Which of P, Q, G, T1 and T2 are needed: 8 electrons in 7 orbitals of ethenethiol with its C1–C2 bond stretched to 1.50 Å

Ethenethiol (C₂H₄S, SMILES C=CS, with its heavy atoms numbered from the left), with its C1–C2 bond stretched from 1.32 to 1.50 Å. Bond lengths in Å: C2–H6 1.08. We keep 8 electrons in 7 localized RHF/6-31G* orbitals, and freeze the other 24. Filled in the mean field: 1 = σ(C2–H6), 2 = σ(C1–C2), 3 = p(S), 4 = π(C1–C2). Empty: 5 = π*(C1–C2), 6 = σ*(C1–C2), 7 = σ*(C2–H6).

H = Σ h_pq E_pq + ½ Σ (pq|rs)(E_pq E_rs − δ_qr E_ps), where E_pq = a_p†a_q + b_p†b_q, and a and b annihilate up and down electrons. Our bounds are for this finite model, defined by these rounded integrals, with h_pq = h_qp, (pq|rs) = (qp|rs) = (rs|pq) and all others zero. Repulsion integrals under 10 were replaced by their mean field. All energies are in millihartree.
h11 = −3376, h22 = −3628, h33 = −2221, h44 = −2835, h55 = −2705, h66 = −2661, h77 = −2449, h12 = −112, h16 = 58, h17 = −368, h26 = 229, h27 = −34, h34 = −125, h35 = 168, h45 = 304, h67 = 29
(11|11) = 709, (11|22) = 393, (11|33) = 237, (11|44) = 355, (11|55) = 391, (11|66) = 404, (11|77) = 649, (22|22) = 705, (22|33) = 230, (22|44) = 485, (22|55) = 483, (22|66) = 645, (22|77) = 404, (33|33) = 453, (33|44) = 222, (33|55) = 242, (33|66) = 229, (33|77) = 233, (44|44) = 432, (44|55) = 438, (44|66) = 475, (44|77) = 350, (55|55) = 469, (55|66) = 495, (55|77) = 386, (66|66) = 642, (66|77) = 412, (77|77) = 649
(12|12) = 12, (14|14) = 17, (15|15) = 26, (16|16) = 19, (17|17) = 156, (24|24) = 58, (25|25) = 23, (26|26) = 149, (27|27) = 19, (35|35) = 21, (45|45) = 137, (46|46) = 27, (47|47) = 11, (56|56) = 37, (57|57) = 18, (67|67) = 21
(11|12) = 15, (11|17) = 11, (11|26) = −92, (11|27) = 29, (11|34) = 24, (11|35) = −30, (11|45) = −119, (22|16) = −29, (22|17) = 95, (22|27) = −14, (22|35) = −47, (33|16) = 11, (33|17) = 28, (33|26) = −28, (33|34) = 11, (33|35) = 46, (33|45) = −43, (33|67) = 13, (44|16) = −16, (44|17) = 68, (44|35) = −43, (55|16) = −12, (55|17) = 85, (55|26) = −11, (55|35) = −44, (55|45) = −13, (66|16) = −23, (66|17) = 100, (66|27) = −11, (66|35) = −50, (77|12) = 10, (77|17) = −10, (77|26) = −98, (77|27) = 22, (77|34) = 23, (77|35) = −30, (77|45) = −114
(12|16) = −12, (12|17) = 11, (12|26) = −11, (12|27) = 12, (12|67) = −12, (14|15) = −21, (14|24) = 12, (14|47) = 12, (14|57) = −15, (15|24) = −17, (15|47) = −14, (15|56) = −13, (15|57) = 19, (16|27) = −10, (16|67) = 15, (17|26) = −39, (17|35) = −10, (17|45) = −38, (17|67) = 11, (24|56) = 42, (24|57) = −11, (25|46) = 24, (26|34) = −20, (26|45) = 109, (27|67) = −17, (34|45) = −27, (47|57) = −14

We want the energy E of the lowest singlet to within 3. In which order should the standard conditions be added, and which make others redundant? The variational 2-RDM (two-electron reduced density matrix) lower bound, or bootstrap, is a semidefinite program. Its unknowns are the one- and two-body moments (expectation values), and it minimizes ⟨H⟩ under conditions that the true state meets. The moments that it finds, the minimizer, need not be those of any state. They can be taken real, and averaged over spin rotations and the changes of orbitals' signs that leave H unchanged. They obey the sum rules ⟨N⟩ = 8, ⟨E_pq N⟩ = 8⟨E_pq⟩ and ⟨S²⟩ = 0, with ⟨b_p†a_q S₊⟩ = 0 since S₊ = Σ a_p†b_p annihilates a singlet. The usual conditions are ⟨O†O⟩ ≥ 0 for every O that removes two electrons (the P condition), adds two (Q) or moves one (G), and each splits into a singlet and a triplet block by the spin of O. We start with P alone. We leave aside doublet T2, which is by far the largest block. At each step we try several further conditions, and keep the cheapest that meets the target, or else the cheapest that gains at least half as much as the best.

For orbital 1, say, α1 = a1†a1, β1 = b1†b1, α1′ = 1 − α1, n1 = E11, m1 = 2 − n1, S1 is its spin, and z1, s1 and d1 project on zero, single and double occupation. A configuration lists the number of electrons in each orbital. The upper bound comes from a truncated configuration-interaction (CI) trial state, here multireference CISD (up to two electrons moved from 2222000 or 2220200), at −14387.740. Its main configurations, with their weights rounded down, are 2222000 92.5%, 2220200 4.5%, 2121110 1.1%, 0222002 0.64%, 2022020 0.43%, 1221101 0.16%. We build several such states with the help of full CI, which is affordable here, and pick one with a small error. Full CI also guides the search, by showing how much is left to gain. Numbers are computed in floating point unless they are called proved. Proved bounds are rounded outwards. Unproved energies and gains can be off by 1 in their last digit, as we round them so that they add up. Working uses the printed numbers, an expectation value given without working uses the unrounded moments, and a 0 may be a small number rounded.

Step 1. P alone gives −17866.138, which leaves a gap of 3478.398. We show a few of the moments, rounded, in units of 10⁻³. We mostly pick ones that differ a lot from the trial state's, or that a test below depends on.
moment | meaning | trial state | minimizer
m3 | holes in p(S) | 2 | 2000
z1 | σ(C2–H6) empty | 7 | −2852
z2 | σ(C1–C2) empty | 5 | −2637
m1m2 | holes in σ(C2–H6) times holes in σ(C1–C2) | 1 | 13942
S1·S2 | spin correlation of σ(C2–H6) and σ(C1–C2) | 0 | −2655
E62 | an electron from σ(C1–C2) to σ*(C1–C2) | 5 | 994
E71 | an electron from σ(C2–H6) to σ*(C2–H6) | −7 | −446
Against the trial state, the minimizer changes the terms of H that move no electrons by −2382.45. Among the others, it saves most on moving an electron from σ(C1–C2) to σ*(C1–C2) (−771.33), then an electron from σ(C2–H6) to σ*(C2–H6) (−245.00).

To find the numbered tests, we scan thousands of simple inequalities at the minimizer, and pick a few that it breaks, favouring short ones with a large estimated gain.

(1) Let T = S1 + S2 + S3, the spin of σ(C2–H6), σ(C1–C2) and p(S), and X = s1 + s2 + s3 − 2. If all are singly occupied, X = 1 and a spin is left over, so T² ≥ ¾. Otherwise X ≤ 0. So T² ≥ ¾X.
⟨T² − ¾X⟩ = ⟨3/2 + 2 S1·S2 + 2 S1·S3 + 2 S2·S3⟩ = 1500 + 2(−2655) + 2(0) + 2(0) = −3810, which is impossible. The trial state gives 1499.

(2) This tests a diagonal element of Q on σ(C1–C2), with u = a2†b2†.
⟨u†u⟩ = ⟨α2′β2′⟩ = ⟨z2⟩ = −2637, which is impossible. The trial state gives 5.2.

Erdahl's T1 condition is ⟨O†O + OO†⟩ ≥ 0 for any sum O of products of three annihilators. The three-body terms cancel. T2 is like T1, but for products of a creator followed by two annihilators. Doublet or quartet limits O to that spin.
A condition's cost is its number of Lagrange multipliers: one for an equation or inequality, and r(r + 1)/2 for each spin block with r rows, which makes 3724 for P, Q and G. Its least eigenvalue is that of its matrix at the current minimizer, in the moments' units, with a row for each distinct product of operators. Its gain is the rise in the bound when we add it and solve again.
condition | cost | least eigenvalue | gain
singlet Q | 406 | −2931 | 2672.508
triplet Q | 231 | −986 | 1900.437
singlet G | 1225 | −11793 | 3449.755
triplet G | 1225 | −5897 | 2960.391
doublet T1 | 6328 | −2952 | 3353.968
quartet T1 | 630 | −1000 | 1903.830
quartet T2 | 10878 | −5897 | 3411.762
We keep triplet Q, and the gap falls to 1577.961.

Step 2.
moment | meaning | trial state | minimizer
z1 | σ(C2–H6) empty | 7 | −985
z3 | p(S) empty | 0 | −994
S1·S4 | spin correlation of σ(C2–H6) and π(C1–C2) | −1 | −2329
S2·S3 | spin correlation of σ(C1–C2) and p(S) | 0 | −2855
E54 | an electron from π(C1–C2) to π*(C1–C2) | −18 | 749

(3) This tests a diagonal element of T1 on σ(C2–H6) and σ*(C2–H6), with u = a1b1a7, writing (u,v) for ⟨u†v + vu†⟩.
(u,u) = ⟨α1β1α7 + α1′β1′α7′⟩ = ⟨½ n7 + z1 − ½ m1n7⟩ = ½(19) + (−985) − ½(32) = −991.5, which is impossible. The trial state gives 0.3.

(4) This tests a diagonal element of Q on p(S), with u = a3†b3†.
⟨u†u⟩ = ⟨α3′β3′⟩ = ⟨z3⟩ = −994, which is impossible. The trial state gives 0.3.

condition | cost | least eigenvalue | gain
singlet Q | 406 | −995 | 1387.094
singlet G | 1225 | −2945 | 1553.975
triplet G | 1225 | −1954 | 1232.604
doublet T1 | 6328 | −994 | 1529.062
quartet T1 | 630 | −21 | 10.005
quartet T2 | 10878 | −1962 | 1531.151
The last addition has cut the gain of quartet T1 from 1903.830 to 10.005. We keep singlet Q, and the gap falls to 190.867.

Step 3.
moment | meaning | trial state | minimizer
m2m4 | holes in σ(C1–C2) times holes in π(C1–C2) | 14 | 262
m4n6 | holes in π(C1–C2) times electrons in σ*(C1–C2) | 15 | 260
n5n6 | electrons in π*(C1–C2) times electrons in σ*(C1–C2) | 14 | 266
E62E54 | electrons from σ(C1–C2) to σ*(C1–C2) and from π(C1–C2) to π*(C1–C2) | −181 | −986
E71E62 | electrons from σ(C2–H6) to σ*(C2–H6) and from σ(C1–C2) to σ*(C1–C2) | 45 | 875
With K = n5 + n6 + n7 electrons excited, ⟨K(K − 1)⟩/⟨K⟩ would be 1 for double excitations alone. It is 1.05 in the trial state and 4.36 in the minimizer, whose excitations come in larger bunches.

(5) This tests the amplitude for moving a pair from π(C1–C2) to π*(C1–C2) with the T1 operators u = a2b4a5, v = a4b4a6 and w = a5b5a6.
(u,u) = ⟨α2β4α5 + α2′β4′α5′⟩ = ⟨½ n5 + ¼ m2m4 − ¼ m2n5 − ¼ m4n5 − ⅓ S2·S4 + ⅓ S2·S5 − ⅓ S4·S5⟩ = ½(147) + ¼(262) − ¼(260) − ¼(282) − ⅓(0) + ⅓(−1) − ⅓(−1) = 3.5
(v,v) = ⟨α4β4α6 + α4′β4′α6′⟩ = ⟨½ n6 + z4 − ½ m4n6⟩ = ½(132) + 77 − ½(260) = 13
(w,w) = ⟨α5β5α6 + α5′β5′α6′⟩ = ⟨1 − n5 − ½ n6 + d5 + ½ n5n6⟩ = 1000 − 147 − ½(132) + 80 + ½(266) = 1000
(u,v) = ⟨a4†a6†a5a2⟩ = ⟨⅙ E42E65 − ⅙ E62E45⟩ = ⅙(2) − ⅙(−7) = 1.5
(u,w) = ⟨−a6†b5†b4a2⟩ = ⟨−⅙ E52E64 − ⅓ E62E54⟩ = −⅙(493) − ⅓(−986) = 246.5
(v,w) = ⟨a5†b5†b4a4⟩ = ⟨½ E54²⟩ = ½(−536) = −268
For O = 3u − 3v − w, (O,O) = 9(3.5) + 9(13) + 1000 − 18(1.5) − 6(246.5) + 6(−268) = −1965.5, which is impossible. The trial state gives 173.

(6) This tests the amplitude for moving two electrons from σ(C1–C2) and π(C1–C2) to π*(C1–C2) and σ*(C1–C2) with the T2 operators u = b4†a2b6, v = b4†b2a6 and w = b5†a2b2.
(u,u) = ⟨α2β4′β6 + α2′β4β6′⟩ = ⟨½ m2 − ¼ m2m4 − ¼ m2n6 + ¼ m4n6 + ⅓ S2·S4 − ⅓ S2·S6 − ⅓ S4·S6⟩ = 0
(v,v) = ⟨β2β4′α6 + β2′β4α6′⟩ = ⟨½ m2 − ¼ m2m4 − ¼ m2n6 + ¼ m4n6 − ⅓ S2·S4 − ⅓ S2·S6 + ⅓ S4·S6⟩ = −1, which is already impossible
(w,w) = ⟨α2β2β5′ + α2′β2′β5⟩ = ⟨1 − m2 − ½ n5 + z2 + ½ m2n5⟩ = 979
(u,v) = ⟨−a2†b6†b2a6⟩ = ⟨⅔ S2·S6⟩ = 0
(u,w) = ⟨b5†b6†b4b2⟩ = ⟨⅙ E52E64 − ⅙ E62E54⟩ = 247
(v,w) = ⟨a6†b5†b4a2⟩ = ⟨⅙ E52E64 + ⅓ E62E54⟩ = −246
For O = 3u − 3v − w, (O,O) = 9(0) + 9(−1) + 979 − 18(0) − 6(247) + 6(−246) = −1988, which is impossible. The trial state gives 564.

condition | cost | least eigenvalue | gain
singlet G | 1225 | −707 | 177.975
triplet G | 1225 | −20 | 3.495
doublet T1 | 6328 | −164 | 157.971
quartet T1 | 630 | −129 | 40.751
quartet T2 | 10878 | −175 | 158.854
The last addition has raised the gain of quartet T1 from 10.005 to 40.751. We keep singlet G, and the gap falls to 12.892.

Step 4.
moment | meaning | trial state | minimizer
z1 | σ(C2–H6) empty | 7 | 12
m1m4 | holes in σ(C2–H6) times holes in π(C1–C2) | 3 | 42
n5n7 | electrons in π*(C1–C2) times electrons in σ*(C2–H6) | 4 | 42
E71² | a pair from σ(C2–H6) to σ*(C2–H6) | −163 | −217
E51E74 | electrons from σ(C2–H6) to π*(C1–C2) and from π(C1–C2) to σ*(C2–H6) | 33 | 175
Against the trial state, the minimizer changes the terms of H that move no electrons by +15.35. Among the others, it saves most on moving a pair from σ(C2–H6) to σ*(C2–H6) (−8.46), then a pair from σ(C1–C2) to σ*(C1–C2) (−7.64), then two electrons from σ(C1–C2) and π(C1–C2) to π*(C1–C2) and σ*(C1–C2) (−3.87).
⟨K(K − 1)⟩/⟨K⟩ is 2.09, against 1.05 in the trial state.

(7) This tests the amplitude for moving a pair from σ(C2–H6) to σ*(C2–H6) with the G operators u = b1†a7, v = b7†a1 and w = b5†a4.
⟨u†u⟩ = ⟨β1′α7⟩ = ⟨¼ m1n7 + ⅓ S1·S7⟩ = ¼(46) + ⅓(−2) ≈ 10.8
⟨v†v⟩ = ⟨α1β7′⟩ = ⟨1 − ½ m1 − ½ n7 + ¼ m1n7 + ⅓ S1·S7⟩ = 1000 − ½(24) − ½(24) + ¼(46) + ⅓(−2) ≈ 987
⟨w†w⟩ = ⟨α4β5′⟩ = ⟨1 − ½ m4 − ½ n5 + ¼ m4n5 + ⅓ S4·S5⟩ = 1000 − ½(117) − ½(120) + ¼(222) + ⅓(−5) ≈ 935
⟨u†v⟩ = ⟨−a7†b7†b1a1⟩ = ⟨−½ E71²⟩ = −½(−217) = 108.5
⟨u†w⟩ = ⟨−a7†b5†b1a4⟩ = ⟨−⅓ E51E74 − ⅙ E71E54⟩ = −⅓(175) − ⅙(43) = −65.5
⟨v†w⟩ = ⟨−a4†b7†b5a1⟩ = ⟨−⅓ E41E75 − ⅙ E71E45⟩ = −⅓(23) − ⅙(−17) ≈ −4.8
For O = 19u − 2v + w, ⟨O†O⟩ = 361(10.8) + 4(987) + 935 − 76(108.5) + 38(−65.5) − 4(−4.8) = −1934, which is impossible. The trial state gives 643.

(8) This tests the amplitude for moving two electrons from σ(C2–H6) and π(C1–C2) to π*(C1–C2) and σ*(C2–H6) with the T2 operators u = b1†a1a7 and v = b5†a1a4.
(u,u) = ⟨α1β1′α7 + α1′β1α7′⟩ = ⟨½ m1 − z1 + ⅔ S1·S7⟩ = ½(24) − 12 + ⅔(−2) ≈ −1.3, which is already impossible
(v,v) = ⟨α1α4β5′ + α1′α4′β5⟩ = ⟨1 − ½ m1 − ½ m4 − ½ n5 + ¼ m1m4 + ¼ m1n5 + ¼ m4n5 + ⅓ S1·S4 + ⅓ S1·S5 + ⅓ S4·S5⟩ = 1000 − ½(24) − ½(117) − ½(120) + ¼(42) + ¼(43) + ¼(222) + ⅓(−2) + ⅓(1) + ⅓(−5) ≈ 944
(u,v) = ⟨−a7†b5†b1a4⟩ = ⟨−⅓ E51E74 − ⅙ E71E54⟩ = −⅓(175) − ⅙(43) = −65.5
For O = 15u + v, (O,O) = 225(−1.3) + 944 + 30(−65.5) = −1313.5, which is impossible. The trial state gives 577.

condition | cost | least eigenvalue | gain
triplet G | 1225 | −32 | 6.686
doublet T1 | 6328 | −19 | 10.112
quartet T1 | 630 | −1.8 | 0.749
quartet T2 | 10878 | −32 | 10.761
The last addition has raised the gain of triplet G from 3.495 to 6.686. We keep doublet T1, and the gap falls to 2.780.

That meets the target. Have later blocks made earlier ones redundant? We try without each, as long as one of P, Q and G stays whole to keep the moments bounded.
without | cost saved | gap
singlet P | 406 | 3.092
triplet P | 231 | 2.780
triplet Q | 231 | 2.815
singlet Q | 406 | 5.305
singlet G | 1225 | 32.896
doublet T1 | 6328 | 12.892
We drop triplet P, the most costly that the target can spare.

without | cost saved | gap
singlet P | 406 | 3.092
singlet G | 1225 | 32.896
doublet T1 | 6328 | 14.585
The target needs each of these.

T2′ extends T2 by letting each of its two squares add its own single annihilators, on any of the same orbitals, to O.
We are left with singlet P, triplet Q, singlet Q, singlet G and doublet T1, which cost 8596 and leave 2.780. For comparison, P, Q and G leave 6.206, and all nine blocks leave 1.643. Adding all of T2′ to those, at a cost of 74781, would leave 0.867.

For the conditions that we kept, the Lagrange multipliers write H as a constant plus terms with nonnegative expectation values (a sum-of-squares certificate, too long to print). Rounding them and the trial state, checking in exact arithmetic and rounding the result outwards proves −14390.520 ≤ E ≤ −14387.739.
Evaluating the certificate in the trial state shows where the remaining gap is, rounded so as to add up: 0.118 in singlet P, 0.040 in triplet Q, 0.346 in singlet Q, 0.914 in singlet G and 1.362 in doublet T1. Full CI gives −14388.443, so 0.703 of the gap is the trial state's own error.